Proving Temple's hypothesis for ¹A₁, ³E and ¹E in He₃H⁵⁺ (tall pyramid, R = 1.25 bohr)

Two electrons move in the continuum around fixed nuclei: He(1), He(2) and He(3) form an equilateral triangle of side R, and H is 3R/2 from each of them, where R = 1.25. In atomic units Ĥ = h₁ + h₂ + 1/r₁₂, with h = −∇²/2 − 1/r_H − 2/r_He(1) − 2/r_He(2) − 2/r_He(3). Energies omit the nuclear repulsion, 3·4/1.25 + 3·2/1.875 = 12.8. The point group is C3v, with H at (0, 0, 1.48), He(1) at (0.72, 0, −0.25), He(2) at (−0.36, 0.63, −0.25) and He(3) at (−0.36, −0.63, −0.25). In each of the sectors ¹A₁ (totally symmetric), ³E (transforming like x) and ¹E, the levels are E₀ ≤ E₁ ≤ …, with each multiplet counted once. How much repulsion must a bound on E₁ keep for Temple's inequality to bound E₀?

Bounds are rounded outwards (lower ones and ρ down, upper ones up). Gaps and widths come from the printed numbers, and the gaps are rounded up.

For a normalized ψ of K symmetrized correlated Gaussians, λ = ⟨Ĥ⟩ is an upper bound and r = (Ĥ − λ)ψ is the residual. If λ < ρ ≤ E₁, then (Ĥ − E₀)(Ĥ − ρ) ≥ 0, which gives Temple's E₀ ≥ λ − ‖r‖²/(ρ − λ). Even with half its kinetic energy, h is certified to stay above −8.7. So with T the electrons' kinetic energy and any s > 0, Ĥ + c ≥ (T + s)/2 for c = 17.4 + s/2. Dividing the product by Ĥ + c discounts the residual's short wavelengths, and gives the weighted bound E₀ ≥ λ − μ(ρ + c)/(ρ − λ) for a certified μ ≥ 2⟨r|(T + s)⁻¹|r⟩. Both norms are rounded up far enough to cover the rounding of λ.

The states of h below −1.89 are counted by the eigenvalues above 1 of its Birman–Schwinger kernel. Expanding that in 1540 Sturmians, with a bound on the rest, shows that eigenvalue number 14 is at most 0.939, so there are only 13: 5×a₁ + 4×e. Gaussian orbitals |i⟩ approximate those, and 3×a₁ + 3×e more, marked °, allow for correlation. Bounds on their residuals prove h ≥ Σ eᵢ|i⟩⟨i| − 1.89(1 − P), where P projects on all 22. These are the main ones used below, with their radius about the centre of charge, their mean inverse distance from each kind of centre (which shows where they sit) and their e:

orbital | √⟨r²⟩ | ⟨1/r_H⟩ | ⟨1/r_He(1)⟩ | e
1a₁ | 0.864 | 0.57 | 1.34 | −6.529
1e | 1.09 | 0.53 | 1.28 | −4.813
2a₁ | 1.37 | 1.03 | 0.75 | −3.818
2e | 1.7 | 0.50 | 0.74 | −2.640
3e | 1.9 | 0.58 | 0.61 | −2.415
4e | 2.4 | 0.37 | 0.56 | −2.171
5a₁ | 2.6 | 0.53 | 0.49 | −2.012
5e° | 1.8 | 0.50 | 0.98 | −1.233
8a₁° | 1.8 | 1.04 | 0.96 | −1.175
6e° | 1.9 | 0.51 | 0.80 | −1.124
7e° | 2.0 | 0.45 | 0.98 | −0.784

Without repulsion a configuration has its bare energy, the sum of its e. A state with an electron outside P is only known to lie above −6.529 − 1.89 = −8.419, a ceiling on every bound from these orbitals. Bazley's projection restores part of the repulsion: by Cauchy–Schwarz, 1/r₁₂ is at least the operator that is (Q r₁₂ Q)⁻¹ on a set Q of configurations and 0 elsewhere, so that replacement lowers every level. A bound is set either by an eigenvalue of the matrix inside Q or by something left outside. Q starts from the lowest two configurations. Each later step adds the lowest one outside if that holds the bound down, and otherwise the one that gains most at that step. The first few give a certificate: with their bare energies D on a diagonal and a rounded matrix M ≥ Q r₁₂ Q, completing squares in D + M⁻¹ − x leaves as many negative ones as there are eigenvalues below x. That is done with the exact M⁻¹ and shown rounded, without terms under 0.0005, and rounding M and x can leave it a little below the table's row for the same configurations. The conclusions use each table's last row, and not these short certificates. Each table also shows how far below λ the two bounds on E₀ fall with that ρ, rounded up.

¹A₁ has 8·9/2 (a₁⊗a₁) + 7·8/2 (e⊗e) = 64 configurations. With K = 128 (57 s), λ = −11.9539970, ‖r‖² = 0.107, s = 2, c = 18.4 and μ = 4.24×10⁻⁶.

added to Q | its bare energy | ρ set by | ρ | ρ − λ | Temple gap | weighted gap
nothing |  | 1a₁ 2a₁ | −10.347 | 1.6069970 | 0.0666 | 0.0000213
(1a₁)² | −6.529 − 6.529 = −13.058 | 1a₁ 2a₁ | −10.347 | 1.6069970 | 0.0666 | 0.0000213
1a₁ 2a₁ | −6.529 − 3.818 = −10.347 | Q's matrix | −9.664 | 2.2899970 | 0.0468 | 0.0000162
1a₁ 5a₁ | −6.529 − 2.012 = −8.541 | Q's matrix | −9.645 | 2.3089970 | 0.0464 | 0.0000161
1e 3e | −4.813 − 2.415 = −7.228 | Q's matrix | −9.635 | 2.3189970 | 0.0462 | 0.0000161
1e 6e° | −4.813 − 1.124 = −5.937 | Q's matrix | −9.627 | 2.3269970 | 0.0460 | 0.0000160
1a₁ 8a₁° | −6.529 − 1.175 = −7.704 | (1e)² | −9.626 | 2.3279970 | 0.0460 | 0.0000160
all 64 |  | Q's matrix | −9.597 | 2.3569970 | 0.0454 | 0.0000159

Dropping the repulsion already gives ρ > λ. For the first three, with x = −9.646:

rows of M | rows of M⁻¹, to four decimals | diagonal of D + M⁻¹ − x
1.087  −0.063  −0.024 | 0.9228  0.0434  0.0150 | −2.4892
−0.063  1.469  −0.370 | 0.0434  0.7086  0.1034 | 0.0076
−0.024  −0.370  2.545 | 0.0150  0.1034  0.4081 | 1.5131

The quadratic form is about −2.489(v₁ − 0.017v₂ − 0.006v₃)² + 1.513(v₃ + 0.069v₂)² + 0.0013v₂². Outside Q nothing is below (1e)² at −9.626, so E₁ ≥ −9.646, against the table's −9.645.

³E has 8·7 (a₁⊗e) + 7·6/2 (e⊗e) = 77 configurations. With K = 128 (49 s), λ = −10.5818186, ‖r‖² = 0.163, s = 5, c = 19.9 and μ = 1.73×10⁻⁵.

added to Q | its bare energy | ρ set by | ρ | ρ − λ | Temple gap | weighted gap
nothing |  | 1a₁ 2e | −9.169 | 1.4128186 | 0.116 | 0.0001315
1a₁ 1e | −6.529 − 4.813 = −11.342 | 1a₁ 2e | −9.169 | 1.4128186 | 0.116 | 0.0001315
1a₁ 2e | −6.529 − 2.640 = −9.169 | 1a₁ 3e | −8.944 | 1.6378186 | 0.0996 | 0.0001158
1a₁ 3e | −6.529 − 2.415 = −8.944 | 1a₁ 4e | −8.700 | 1.8818186 | 0.0867 | 0.0001030
1a₁ 4e | −6.529 − 2.171 = −8.700 | 1e 2a₁ | −8.631 | 1.9508186 | 0.0836 | 0.0001000
1e 2a₁ | −4.813 − 3.818 = −8.631 | Q's matrix | −8.617 | 1.9648186 | 0.0830 | 0.0000994
1a₁ 5e° | −6.529 − 1.233 = −7.762 | Q's matrix | −8.594 | 1.9878186 | 0.0820 | 0.0000984
all 77 |  | Q's matrix | −8.577 | 2.0048186 | 0.0814 | 0.0000978

Dropping the repulsion already gives ρ > λ. For the first three, with x = −8.617:

rows of M | rows of M⁻¹, to four decimals | diagonal of D + M⁻¹ − x
1.458  −0.081  0.056 | 0.6883  0.0301  −0.0184 | −2.0367
−0.081  1.812  −0.066 | 0.0301  0.5539  0.0176 | 0.0019
0.056  −0.066  1.983 | −0.0184  0.0176  0.5054 | 0.1784

The quadratic form is about −2.037(v₁ − 0.015v₂ + 0.009v₃)² + 0.179(v₃ + 0.097v₂)² + 0.0006v₂². Outside Q nothing is below 1a₁ 4e at −8.700, so E₁ ≥ −8.7.

¹E has 8·7 (a₁⊗e) + 7·8/2 (e⊗e) = 84 configurations. With K = 128 (46 s), λ = −10.180350, ‖r‖² = 0.211, s = 5, c = 19.9 and μ = 3.73×10⁻⁵.

added to Q | its bare energy | ρ set by | ρ | ρ − λ | Temple gap | weighted gap
nothing |  | (1e)² | −9.626 | 0.554350 | 0.381 | 0.000692
1a₁ 1e | −6.529 − 4.813 = −11.342 | (1e)² | −9.626 | 0.554350 | 0.381 | 0.000692
(1e)² | −4.813 − 4.813 = −9.626 | 1a₁ 2e | −9.169 | 1.011350 | 0.209 | 0.000396
1a₁ 2e | −6.529 − 2.640 = −9.169 | 1a₁ 3e | −8.944 | 1.236350 | 0.171 | 0.000331
1a₁ 3e | −6.529 − 2.415 = −8.944 | Q's matrix | −8.886 | 1.294350 | 0.164 | 0.000318
1e 4e | −4.813 − 2.171 = −6.984 | Q's matrix | −8.874 | 1.306350 | 0.162 | 0.000315
1e 7e° | −4.813 − 0.784 = −5.597 | Q's matrix | −8.860 | 1.320350 | 0.160 | 0.000312
all 84 |  | Q's matrix | −8.822 | 1.358350 | 0.156 | 0.000305

Dropping the repulsion already gives ρ > λ. For the first three, with x = −8.887:

rows of M | rows of M⁻¹, to four decimals | diagonal of D + M⁻¹ − x
1.039  −0.209  −0.058 | 0.9978  0.1604  0.0543 | −1.4572
−0.209  1.382  −0.243 | 0.1604  0.7672  0.1098 | 0.0282
−0.058  −0.243  1.783 | 0.0543  0.1098  0.5776 | 0.2956

The quadratic form is about −1.457(v₁ − 0.110v₂ − 0.037v₃)² + 0.298(v₃ + 0.389v₂)² + 0.0008v₂². Outside Q nothing is below 1a₁ 3e at −8.944, so E₁ ≥ −8.944.

Below, E₀ is enclosed by λ and the smallest gap. Separate Ritz calculations bound E₁ from above. The width of E₀'s enclosure is given relative to the ionization energy (the ion's ground energy, from a separate trial function, less this level's upper bound: −6.528 + 11.953 = 5.425 for ¹A₁, −6.528 + 10.581 = 4.053 for ³E, −6.528 + 10.180 = 3.652 for ¹E).

sector | leading configurations of E₀ → E₁ (uncertified) | E₀ | width | E₁ | E₁ − E₀
¹A₁ | (1a₁)² (98%) → 1a₁ 2a₁ (95%) | [−11.9540129, −11.9539970] | 0.00029% | [−9.597, −9.546] | [2.356, 2.409]
³E | 1a₁ 1e (over 99%) → 1a₁ 2e (96%) | [−10.5819164, −10.5818186] | 0.0024% | [−8.577, −8.543] | [2.004, 2.039]
¹E | 1a₁ 1e (95%) → (1e)² (70%) | [−10.180655, −10.180350] | 0.0084% | [−8.822, −8.789] | [1.358, 1.392]

The second Ritz value of ψ's Gaussians, −9.510 in ¹A₁, −8.399 in ³E and −8.731 in ¹E, is above E₁ and would be a false ρ. The lowest triplet is ³E, as the same methods give ³A₁ ≥ −9.695 and ³A₂ ≥ −8.906.